Spectral gap of a quantum graph with eleven vertices and 13 wires

The wires are AG, CE, CF, EG, GK of length 1; DH, EI of length 2; AB, FJ of length 3; AF, BC, BD, CD of length 4. The Hamiltonian is −d²/dx², with ψ continuous and outgoing slopes that add up to zero at each vertex, so λ₁ = 0. Bound the gap λ₂. How far does it rise when two vertices are merged?

Bounds are rounded outwards (lower ones down, upper ones up). Percentages and ratios come from the printed bounds.

Cutting DH, EI, FJ or GK disconnects the graph, so rearrangement compares it only with an interval of the same length 31 (Nicaise): λ₂ ≥ π²/961 ≥ 0.0102.

From above, take ψ linear on each wire, with A = −3, B = 2, C = −2, D = 8, E = −3, F = −4, G = −3, H = 10, I = −4, J = −6, K = −3.

wire | ℓ | ∫ψ′² | ∫ψ | ∫ψ²
AB | 3 | 25/3 | −3/2 | 7
AF | 4 | 1/4 | −14 | 148/3
AG | 1 | 0 | −3 | 9
BC | 4 | 4 | 0 | 16/3
BD | 4 | 9 | 20 | 112
CD | 4 | 25 | 12 | 208/3
CE | 1 | 1 | −5/2 | 19/3
CF | 1 | 4 | −3 | 28/3
DH | 2 | 2 | 18 | 488/3
EG | 1 | 0 | −3 | 9
EI | 2 | 1/2 | −7 | 74/3
FJ | 3 | 4/3 | −15 | 76
GK | 1 | 0 | −3 | 9
all | 31 | 665/12 | −2 | 549

With its mean removed, λ₂ ≤ (665/12)/(549 − (−2)²/31) = 4123/40836 ≤ 0.1010.

On all such functions, ∫ψ′² − 0.099∫ψ² has the diagonal (1.319, 0.4703, 2.17, 0.67, 2.368, 1.319, 2.901, 0.434, 0.434, 0.2343, 0.967) and the off-diagonals −1.0165 for ℓ = 1, −0.533 for ℓ = 2, −0.3828 for ℓ = 3 and −0.316 for ℓ = 4. Of its pivots 1.32, 0.359, 1.89, 0.206, 1.33, −1.47, 4.32, 0.352, 0.248, 0.062, 0.052, one is negative, so these functions' gap exceeds 0.099. The rest of a general ψ vanishes at the vertices, adds its energy without a cross term, and costs at least π²/16. By Cauchy–Schwarz, 1/λ₂ ≤ 1/0.099 + 16/π², so λ₂ ≥ 0.08530. Dividing the wires into equal elements, the same two arguments give:

length | nodes | lower | upper | width/upper | time
1 | 29 | 0.09306 | 0.09396 | 0.96% | 3 ms
1/2 | 60 | 0.09318 | 0.09341 | 0.25% | 5 ms
1/4 | 122 | 0.093216 | 0.093272 | 0.060% | 10 ms
1/8 | 246 | 0.093223 | 0.093238 | 0.016% | 50 ms

On a wire of length ℓ, a solution of energy k² is fixed by its end values, which allows an exact count. The number of levels below k² is Σ⌊kℓ/π⌋ plus the number of negative Gaussian pivots of the vertex matrix with diagonal Σ cot kℓ and off-diagonals −1/sin kℓ.

Here every kℓ is below π, so only the pivots count.

k | pivots, A to K | count
0.30532 | 4.31, 1.13, 6.07, 0.448, 3.08, −14.5, 11.9, 1.08, 0.816, 0.184, 0.0011 | 1
0.30533 | 4.30, 1.13, 6.07, 0.448, 3.08, −14.6, 11.9, 1.08, 0.816, 0.184, −5.3×10⁻⁵ | 2

The count alone gives 0.0932203 ≤ λ₂ ≤ 0.0932265, and its lower bound is 9.1 times the first one. The elements' best lower bound is sharper, so in all 0.093223 ≤ λ₂ ≤ 0.0932265.

Merging is one constraint, so the new gap lies between λ₂ and λ₃. The same count gives λ₃ ≤ 0.1707, and is repeated for eight of the 55 pairs, starting where the trial ψ differs most.

merged | trial ψ at its vertices | new λ₂ ≥ | new λ₂ ≤ | change of midpoint
H with J | 10, −6 | 0.14308 | 0.14309 | +53%
H with K | 10, −3 | 0.13345 | 0.13346 | +43%
D with K | 8, −3 | 0.13674 | 0.13675 | +47%
A with B | −3, 2 | 0.11190 | 0.11191 | +20%
E with J | −3, −6 | 0.095895 | 0.095896 | +2.9%
I with J | −4, −6 | 0.094517 | 0.094518 | +1.4%
E with F | −3, −4 | 0.094022 | 0.094024 | +0.86%
A with G | −3, −3 | 0.093396 | 0.093397 | +0.18%

Among these, the largest rise is 53%, for H with J.